Lower bounds from spin-reflection positivity for a 12-site piece of the triangular lattice in the attractive Hubbard model

The sites, with one orbital each, lie on a triangular grid:

   1
 2   3   4   5       6
       7       8   9  10
        11  12

The 15 nearest-neighbour bonds are 1–2–3–4–5, 8–9–10, 11–12, 1–3, 3–7, 4–7, 5–8, 6–9, 6–10, 7–11 and 8–12. The Hamiltonian is H = −t Σ hᵢⱼ + U Σ nᵢ↑nᵢ↓, where hᵢⱼ = Σσ (c†ᵢσ cⱼσ + h.c.) hops along a bond. Here t = −1 and U = −8, so energies are in units of |t|.

E(N) is the lowest energy of this finite lattice model with N electrons. We certify E(4) and its even neighbours.

Bounds are rounded outwards (lower ones down, upper ones up), unless marked ≈. Differences and percentages come from the printed numbers.

Every multiplet of 4 electrons has a state with two of each spin. Its amplitudes form a 66×66 matrix W, indexed by the up and down occupations a and b. H acts as L(W) = TW + WT + D∘W, where T is the one-body operator for two spinless fermions, ∘ multiplies entries and D(a, b) = −8a·b. So D is minus a Gram matrix.

Replacing a Hermitian W by |W| can't raise that term and changes no other, so some lowest state has W₀ ⪰ 0 (Lieb). If W ≻ 0 and L(W) ⪰ eW, then E(4) tr(W₀W) = tr(W₀L(W)) ≥ e tr(W₀W). This matrix form of Barta's bound needs only 66×66 factorizations for 4,356 amplitudes. The one-electron levels are −2.154, −1.740, −1.419, −1 (twice), −0.821, −0.517, 1 (twice), 1.629, 2.278 and 2.744. W = 1 has L(W) = 2T − 16, so the lowest two give e ≈ 2×(−3.894) − 16 = −23.788. The best determinant found gives −17.62817 and a converged Lanczos vector −18.24106. Errors below are measured from the latter, as shares of the correlation energy between the two, 0.61289.

The matrix exp(−βT) is a number-projected BCS state, and multiplying its entries by exp(−gD), a Gutzwiller factor, keeps it positive. With tr W² = 1 and δ = 10⁻⁷ added to the diagonal, the largest e and the Rayleigh quotient bracket E(4) (a dash is below −100):

β | g = 0 | g = 0.05 | g = 0.1 | g = 0.2 | g = 0.3
0.1 | [−21.2, −17.36] | [−22.0, −17.0] | [−22.5, −16.7] | [−23.2, −16.3] | [−23.6, −16.1]
0.2 | [−19.3, −17.89] | [−20.5, −17.61] | [−21.4, −17.2] | [−22.6, −16.6] | [−23.3, −16.2]
0.3 | [−28.2, −17.84] | [−19.3, −17.90] | [−20.5, −17.59] | [−22.1, −16.8] | [−23.0, −16.4]
0.5 | [−66, −16.9] | [−23.9, −17.90] | [−19.07, −17.95] | [−21.2, −17.2] | [−22.5, −16.6]
1 | [–, −15.0] | [−36, −17.0] | [−21.7, −17.92] | [−20.1, −17.63] | [−21.7, −16.8]
2 | [–, −13.4] | [−44, −15.7] | [−26.9, −17.26] | [−21.3, −17.72] | [−21.5, −17.0]

The best lower bound here, at β = 0.5 and g = 0.1, errs by 135%, and the best upper bound, at the same point, by 47%. Lanczos vectors grown from W = 1 needn't be positive, so δ is tuned for their lower bounds.

steps | least eigenvalue of W | δ | E(4) ≥ | error | E(4) ≤ | error
4 | 0.03 | 0.03 | −19.06 | 134% | −17.977 | 43%
8 | −0.01 | 0.03 | −19.88 | 267% | −18.165 | 12%
12 | −0.007 | 0.1 | −21.08 | 463% | −18.227 | 2.3%
16 | 0.001 | 0.003 | −19.11 | 142% | −18.2382 | 0.47%
24 | 6×10⁻⁴ | 3×10⁻⁴ | −18.54 | 49% | −18.24096 | 0.016%
32 | 6×10⁻⁴ | 10⁻⁷ | −18.41 | 28% | −18.24105 | 0.0016%

After 113 Lanczos steps, W's eigenvalues begin 0.584, 0.380, 0.313, 0.226 and 0.214. With δ = 10⁻⁹ it proves −18.24107 ≤ E(4) ≤ −18.24106, in 0.1 s. Other sectors go the same way.

N | size of W | free electrons | E(N) ≥ | E(N) ≤ | E(N) − E(N − 2)
2 | 12 | −4.308 | −9.1691 | −9.1690 | –
4 | 66 | −7.788 | −18.2411 | −18.2410 | [−9.0721, −9.0719]
6 | 220 | −10.626 | −27.0765 | −27.0764 | [−8.8355, −8.8353]
8 | 495 | −12.626 | −35.7399 | −35.7398 | [−8.6635, −8.6633]

So at N = 4 the next pair costs 0.2364 to 0.2368 more than the last, against 0.642 for free electrons.